Bottom of the lowest band, from local energies, in a hexagonal lattice with space group P622

A particle in the infinite continuum has H = −∇² + V, where

V = 3 C₁ + C₂
C₁ = [cos x + cos y + cos(x − y)] cos z
C₂ = [cos(3x − 2y) − cos(3x − y) − cos(2x − 3y) + cos(2x + y) + cos(x − 3y) − cos(x + 2y)] sin z

The coordinates are the phases bᵢ·r of the cell's reciprocal basis, so ∇² = ∂x² + ∂x∂y + ∂y² + 1.5∂z², with energies in units of ħ²b₁²/2m. Reciprocal vectors G = (h, j, l) have integer entries, and |G|² = h² + hj + j² + 1.5l². Bound the least energy E₀, which is measured from V's mean.

Bounds are rounded outwards (lower ones down, upper ones up). Percentages come from the printed numbers.

Term by term V ≥ −(3×3 + 1×6) = −15, and subdividing the cell proves V ≥ v = −9.01. To improve on E₀ ≥ −9.01, write H = (∇ + ∇S)†·(∇ + ∇S) + ε, with S real and periodic. Here ε = V + ∇²S − |∇S|² is the local energy of exp(−S). The first term is nonnegative and annihilates exp(−S), so min ε ≤ E₀ ≤ max ε (Barta).

Build S from C₁ and C₂. Each symmetrized wave C below has −∇²C = tC, so its coefficient in ∇Cᵢ·∇Cⱼ is that in CᵢCⱼ times (tᵢ + tⱼ − t)/2.

wave | t | size at most
C₁ | 2.5 | 3
C₂ | 8.5 | 6
C₃ = cos x + cos y + cos(x − y) | 1 | 3
C₄ = cos(2x − y) + cos(x − 2y) + cos(x + y) | 3 | 3
C₅ = cos 2x + cos 2y + cos(2x − 2y) | 4 | 3
C₆ = cos 2z | 6 | 1
C₇ = cos(3x − 2y) + cos(3x − y) + cos(2x − 3y) + cos(2x + y) + cos(x − 3y) + cos(x + 2y) | 7 | 6
C₈ = [cos x + cos y + cos(x − y)] cos 2z | 7 | 3
C₉ = [cos(2x − y) + cos(x − 2y) + cos(x + y)] cos 2z | 9 | 3
C₁₀ = [cos 2x + cos 2y + cos(2x − 2y)] cos 2z | 10 | 3
C₁₁ = cos(4x − 2y) + cos(2x − 4y) + cos(2x + 2y) | 12 | 3
C₁₂ = [cos(3x − 2y) + cos(3x − y) + cos(2x − 3y) + cos(2x + y) + cos(x − 3y) + cos(x + 2y)] cos 2z | 13 | 6
C₁₃ = [cos(3x − 2y) − cos(3x − y) − cos(2x − 3y) + cos(2x + y) + cos(x − 3y) − cos(x + 2y)] sin 2z | 13 | 6
C₁₄ = cos 4x + cos 4y + cos(4x − 4y) | 16 | 3
C₁₅ = [cos(4x − 2y) + cos(2x − 4y) + cos(2x + 2y)] cos 2z | 18 | 3
C₁₆ = [cos(4x − 3y) − cos(4x − y) − cos(3x − 4y) + cos(3x + y) + cos(x − 4y) − cos(x + 3y)] sin 2z | 19 | 6
C₁₇ = cos(5x − 4y) + cos(5x − y) + cos(4x − 5y) + cos(4x + y) + cos(x − 5y) + cos(x + 4y) | 21 | 6
C₁₈ = [cos 4x + cos 4y + cos(4x − 4y)] cos 2z | 22 | 3
C₁₉ = cos 5x + cos 5y + cos(5x − 5y) | 25 | 3
C₂₀ = cos(6x − 3y) + cos(3x − 6y) + cos(3x + 3y) | 27 | 3
C₂₁ = [cos(5x − 4y) + cos(5x − y) + cos(4x − 5y) + cos(4x + y) + cos(x − 5y) + cos(x + 4y)] cos 2z | 27 | 6
C₂₂ = cos(6x − 4y) + cos(6x − 2y) + cos(4x − 6y) + cos(4x + 2y) + cos(2x − 6y) + cos(2x + 4y) | 28 | 6
C₂₃ = [cos 5x + cos 5y + cos(5x − 5y)] cos 2z | 31 | 3
C₂₄ = [cos(6x − 3y) + cos(3x − 6y) + cos(3x + 3y)] cos 2z | 33 | 3
C₂₅ = [cos(6x − 4y) + cos(6x − 2y) + cos(4x − 6y) + cos(4x + 2y) + cos(2x − 6y) + cos(2x + 4y)] cos 2z | 34 | 6

C₁² = 3/4 + (1/2) C₃ + (1/2) C₄ + (1/4) C₅ + (3/4) C₆ + (1/2) C₈ + (1/2) C₉ + (1/4) C₁₀, so |∇C₁|² = 15/8 + C₃ + (1/2) C₄ + (1/8) C₅ − (3/8) C₆ − (1/2) C₈ − C₉ − (5/8) C₁₀
C₁C₂ = −(1/4) C₁₃ + (1/4) C₁₆, so ∇C₁·∇C₂ = (1/4) C₁₃ − C₁₆
C₂² = 3/2 − (1/2) C₃ − (1/2) C₄ − (3/2) C₆ + (1/2) C₇ + (1/2) C₈ + (1/2) C₉ − (1/2) C₁₁ − (1/2) C₁₂ − (1/2) C₁₄ + (1/2) C₁₅ + (1/2) C₁₇ + (1/2) C₁₈ − (1/2) C₁₉ − (1/2) C₂₀ − (1/2) C₂₁ + (1/4) C₂₂ + (1/2) C₂₃ + (1/2) C₂₄ − (1/4) C₂₅, so |∇C₂|² = 51/4 − 4 C₃ − (7/2) C₄ − (33/4) C₆ + (5/2) C₇ + (5/2) C₈ + 2 C₉ − (5/4) C₁₁ − C₁₂ − (1/4) C₁₄ − (1/4) C₁₅ − C₁₇ − (5/4) C₁₈ + 2 C₁₉ + (5/2) C₂₀ + (5/2) C₂₁ − (11/8) C₂₂ − (7/2) C₂₃ − 4 C₂₄ + (17/8) C₂₅

For S = s₁C₁ + s₂C₂, ε has mean −1.875 s₁² − 12.75 s₂², and its terms include C₁ times 3 − 2.5 s₁ and C₂ times 1 − 8.5 s₂.

The coefficients 1.2 and 2/17 would make ∇²S cancel V. Tuned for a term-by-term estimate, S = 0.28 C₁ + 0.11 C₂ gives
ε = −0.301275 + 2.3 C₁ + 0.065 C₂ − 0.03 C₃ + 0.00315 C₄ − 0.0098 C₅ + 0.129225 C₆ − 0.03025 C₇ + 0.00895 C₈ + 0.0542 C₉ + 0.049 C₁₀ + 0.015125 C₁₁ + 0.0121 C₁₂ − 0.0154 C₁₃ + 0.003025 C₁₄ + 0.003025 C₁₅ + 0.0616 C₁₆ + 0.0121 C₁₇ + 0.015125 C₁₈ − 0.0242 C₁₉ − 0.03025 C₂₀ − 0.03025 C₂₁ + 0.0166375 C₂₂ + 0.04235 C₂₃ + 0.0484 C₂₄ − 0.0257125 C₂₅.
The waves add up to at most 9.654 in size, so E₀ ≥ −9.96, which is no better than v.

Tuned for the true minimum, S = 0.5 C₁ + 0.082 C₂ gives
ε = −0.554481 + 1.75 C₁ + 0.303 C₂ − 0.223104 C₃ − 0.101466 C₄ − 0.03125 C₅ + 0.149223 C₆ − 0.01681 C₇ + 0.10819 C₈ + 0.236552 C₉ + 0.15625 C₁₀ + 0.008405 C₁₁ + 0.006724 C₁₂ − 0.0205 C₁₃ + 0.001681 C₁₄ + 0.001681 C₁₅ + 0.082 C₁₆ + 0.006724 C₁₇ + 0.008405 C₁₈ − 0.013448 C₁₉ − 0.01681 C₂₀ − 0.01681 C₂₁ + 0.0092455 C₂₂ + 0.023534 C₂₃ + 0.026896 C₂₄ − 0.0142885 C₂₅.
At (0, 0, π), ε ≈ −5.25, and subdivision proves −5.42 ≤ ε ≤ 5.3 everywhere.

Since min ε is concave in S, it can be maximized numerically, and then proved by subdivision. The listed waves join S in order of their terms' sizes in the last ε above. The shortfall is measured from the upper end of −3.879 ≤ E₀ ≤ −3.878, which Ritz's method and a Schur complement give in 465 fully symmetric functions (the ground state is positive, so it has that symmetry).

waves in S | rounded coefficients of C₁, C₂ | E₀ ≥ | relative shortfall | time
C₁ and C₂ | 0.50, 0.082 | −5.42 | 40% | 0.1 s
+ C₃, C₉ | 0.69, 0.051 | −4.13 | 6.5% | 0.5 s
+ C₈, C₁₀, C₁₆ | 0.68, 0.019 | −4.09 | 5.5% | 0.7 s
+ C₄, C₆, C₇, C₁₃, C₂₁ | 0.66, 0.069 | −4.04 | 4.2% | 1.0 s
+ C₅, C₁₁, C₁₂, C₁₄, C₁₅, C₁₇, C₁₈, C₁₉, C₂₀, C₂₂, C₂₃, C₂₄, C₂₅ | 0.67, 0.074 | −4.01 | 3.4% | 1.6 s

The dual of the first row minimizes the energy over densities subject only to the uncertainty relation ⟨−∇²⟩ ≥ (25/16) ⟨C₁⟩²/⟨15/8 + C₃ + (1/2) C₄ + (1/8) C₅ − (3/8) C₆ − (1/2) C₈ − C₉ − (5/8) C₁₀⟩ and those for other mixtures of C₁ and C₂. These means are uncertified:

mean of | relaxed density | ground state
C₁ | −2.3 | −2.1
C₂ | 0 | −0.003
−∇² | 1.4 | 2.3

Second-order perturbation theory gives −3²×(3/4)/2.5 − 1²×(3/2)/8.5 ≈ −2.876, which is provably too high, by about 26% of |E₀|.